Two atoms in a one-dimensional trap with a point barrier

Atoms A and B of masses 1 and 3 move on a continuous line, each in a harmonic trap with ħ = ω = 1, at whose centre sits a fixed point barrier C. Pairs repel by gδ(x − x′), with g(AB) = 10, g(AC) = 5 and g(BC) = 0.5. E is the lowest level of even parity.

Bounds are rounded outwards (lower ones down, upper ones up). Gaps come from the printed numbers.

In mass-scaled coordinates this is a plane oscillator, where a pair of reduced mass μ makes a δ line of strength γ = g√μ: 10√(3/4) = 8.6603 for AB, 5√1 = 5.0000 for AC and 0.5√3 = 0.86603 for BC. Each ordering fills a wedge of angle φ, with cos²φ = (3/4) × 1/1² = 3/4 (30.00°) for BAC, cos²φ = (3/4) × 3/3² = 1/4 (60.00°) for ABC and φ = 90° for ACB. Free levels are 1, 3, 3, 3, 5, 5, 5, 5, …, and hard cores on all three pairs give 1 + 180°/90.00° in ACB, so 1 ≤ E ≤ 3.

In the free state with (0, 0) quanta along and across AB, √π V = 8.6603 + 5.0000 + 0.86603 ≈ 14.526, so first order estimates 1 + 14.526/√π = 9.195, beyond even the hard-core value.

Weinstein weakens each line by letting it act on only n Hermite modes. With G their free resolvent, each negative eigenvalue of 1/γ + G(ε) is a level lifted above ε. Take ε = 2.23 and the mode exp(−x²/2), which leaves 1.73 for the motion across. On one line G = Γ(−0.615)/2Γ(−0.115) = 0.19952. Between lines √π G = Σⱼ C(2j, j) 4⁻ʲ cos²ʲφ/(2j + 1 − ε):
AB and AC: −1/1.23 + (3/8)/0.77 + (27/128)/2.77 + (135/1024)/4.77 + 0.0865/6.77 + …, so the whole series gives G = −0.10896
AB and BC: −1/1.23 + (1/8)/0.77 + (3/128)/2.77 + (5/1024)/4.77 + 0.00107/6.77 + …, so G = −0.36164
AC and BC: −1/1.23, so G = −0.45869.
On AB, AC and BC, 1/γ + G = [[0.11547 + 0.19952, −0.10896, −0.36164], [−0.10896, 0.20000 + 0.19952, −0.45869], [−0.36164, −0.45869, 1.15470 + 0.19952]], with eigenvalues −0.00044, 0.461 and 1.61. Of one free level under 2.23, none can stay, so E ≥ 2.23. At 2.28, [[0.361, −0.071, −0.337], [−0.071, 0.445, −0.441], [−0.337, −0.441, 1.400]] lifts zero of one, too few.

Rayleigh–Ritz with polynomials in each wedge's polar coordinates gives upper bounds. Gaps are relative to the shift from 1, about 1.44.
n | trial functions | lower | upper | gap | time
1 | 7 | 2.23 | 2.51 | 19% | 70 ms
2 | 19 | 2.421 | 2.445 | 1.7% | 0.10 s
4 | 61 | 2.4383 | 2.4423 | 0.28% | 0.17 s
8 | 127 | 2.4411 | 2.4423 | 0.083% | 0.24 s
16 | 271 | 2.44190 | 2.44222 | 0.022% | 0.61 s
32 | 433 | 2.442111 | 2.442212 | 0.0070% | 1.3 s
So 2.442111 ≤ E ≤ 2.442212. Eight modes give 2.150 without AB (whose trial ⟨V⟩ is 0.033), 2.128 without AC (whose trial ⟨V⟩ is 0.066) and 2.099 without BC (whose trial ⟨V⟩ is 0.227).

The same methods enclose the other low levels of this symmetry.
level | free | bounds (lower at n = 8) | all cores hard
second | 3 | [3.444843, 3.444872] | 1 + 180°/60.00° ≈ 4.000 in ABC
third | 3 | [4.3708, 4.3738] | 3 + 180°/90.00° ≈ 5.000 in ACB
fourth | 3 | [4.540847, 4.540854] | 1 + 360°/90.00° ≈ 5.000 in ACB
fifth | 5 | [5.417239, 5.417320] | 3 + 180°/60.00° ≈ 6.000 in ABC
sixth | 5 | [5.915849, 5.915876] | 1 + 180°/30.00° ≈ 7.000 in BAC

Scaling all couplings:
g(AB), g(AC), g(BC) | lower at n = 16 | upper
1, 0.5, 0.05 | 1.575435 | 1.575470
5, 2.5, 0.25 | 2.20772 | 2.20797
20, 10, 1 | 2.65331 | 2.65363
100, 50, 5 | 2.92276 | 2.92296